Ground state of 15 particles with the Riesz repulsion 1/r² on an oblate spheroid

15 identical classical particles lie on the spheroid ρ² + (z/0.5)² = 1 (ρ is the distance from the z axis). Each of the 105 pairs adds v = 1/r², with r the straight-line distance. Enclose the lowest energy E₀ over all configurations.

Bounds, including the cost of any other n, are rounded outwards (lower ones down, upper ones up) after allowing for numerical error, which can move even a round value. Gaps come from the printed bounds.

The tangent in r² at r = 1.46 gives v ≥ 0.93826 − 0.22009r² (rounded outwards). All points lie in a ball of squared radius 1, so Σ_pairs r² ≤ 225, and E₀ ≥ 48.9. A regular 15-gon at ρ = 1 has the distances 0.416, 0.813, 1.176, 1.486, 1.732, 1.902, 1.989. Unrounded, they give v = 5.7834, 1.5112, 0.72361, 0.45268, 0.33333, 0.27639, 0.25276, so E₀ ≤ 140.1.

The best of 600 numerical descents (point group D3), with its particles grouped by place on the meridian, and with distances and energies from the unrounded positions:
particles | ρ | z | azimuths φ (°) | nearest r | Σv within
3 | 0.486 | 0.437 | 50 170 290 | 0.719 | 4.2263
9 | 0.99 to 1 | −0.06 to 0.06 | 0 40 80 120 160 200 240 280 320 | 0.685 | 29.9674
3 | 0.486 | −0.437 | 109 229 349 | 0.719 | 4.2263
Pairs between rows add 25.6771 (1 with 2), 7.7547 (1 with 3), 25.6771 (2 with 3). The total, verified and rounded up, gives E₀ ≤ 97.529.

Let K(x, x′) = Σ_m K_m(s, s′) cos m(φ − φ′), s being the place on the meridian. If each K_m is a positive semidefinite form in a few functions of s, then Σ_ij K, with i = j included, is a sum of squares. Subtracting it and sharing the one-body terms among the pairs gives E₀ ≥ 105 min [v − 2K(x, x′) + W(x) + W(x′)] with W = −K(x, x)/14. With functions adapted to the trial configuration above, a semidefinite program picks K at sampled positions, and the minimum is then bounded rigorously on small cells that cover all positions. Its dual, the relaxed optimum, is a pair distribution that no configuration need have. The table gives its (uncertified) particle count and mean z in zones cut midway between the rows above. Gaps are relative to 15a|v′(a)| = 63.6, with a = 0.687 the median nearest distance.
functions for m = 0, 1, … | relaxed optimum | lower bound | gap | seconds
4 1 1 1 | 1.26 at 0.46, 12.54 at ≈0, 1.2 at −0.46 | 81.1 | 26% | 5.2
4 3 2 1 1 | 1.97 at 0.48, 11.06 at ≈0, 1.97 at −0.48 | 89.15 | 13% | 4.5
7 4 4 3 2 1 1 | 2.72 at 0.44, 9.55 at ≈0, 2.73 at −0.44 | 96.706 | 1.3% | 7.3
9 7 6 5 4 3 3 2 1 1 | 2.98 at 0.44, 9.05 at ≈0, 2.97 at −0.44 | 97.480 | 0.077% | 8.1
12 10 9 8 7 6 5 4 4 3 2 2 1 1 | 3 at 0.44, 9 at ≈0, 3 at −0.44 | 97.495 | 0.053% | 11

A harmonic costs nothing on a thin ring where its own sum vanishes. On the trial's largest row, the unrounded angles give Σ_ij cos m(φ − φ′) = 0, 0, 0.002, 0, 0, 0.01, 0, 0, 80.96, 0, 0, 0.04, 0 for m = 1 to 13. Most of the best kernel's gap of 0.034 is lost in passing from sampled positions to whole cells.

The number n of particles with |z| < 0.5 cos(9π/32) ≈ 0.317 is 9 in the trial and 9 in the best kernel's relaxed optimum. Once n is fixed, pairs with two, one or no particles there can have separate minima. For n = 9 a new kernel gives 36 × 0.919414 + 54 × 0.930931 + 15 × 0.942445 ≥ 97.505. One more kernel is made for n = 0 to 8 together and one for n = 10 to 15 together (35 s in all), and each n takes the best bound from any kernel, the earlier ones included:
n | E, at least
0 to 6 | 99.032
7 | 98.569
8 | 98.037
9 | 97.505
10 | 97.861
11 | 98.315
12 to 15 | 98.676
Every ground state thus has n = 9, and any other n costs at least 0.33 more. In all, 97.505 ≤ E₀ ≤ 97.529, a gap of 0.038% against the tangent's 76%.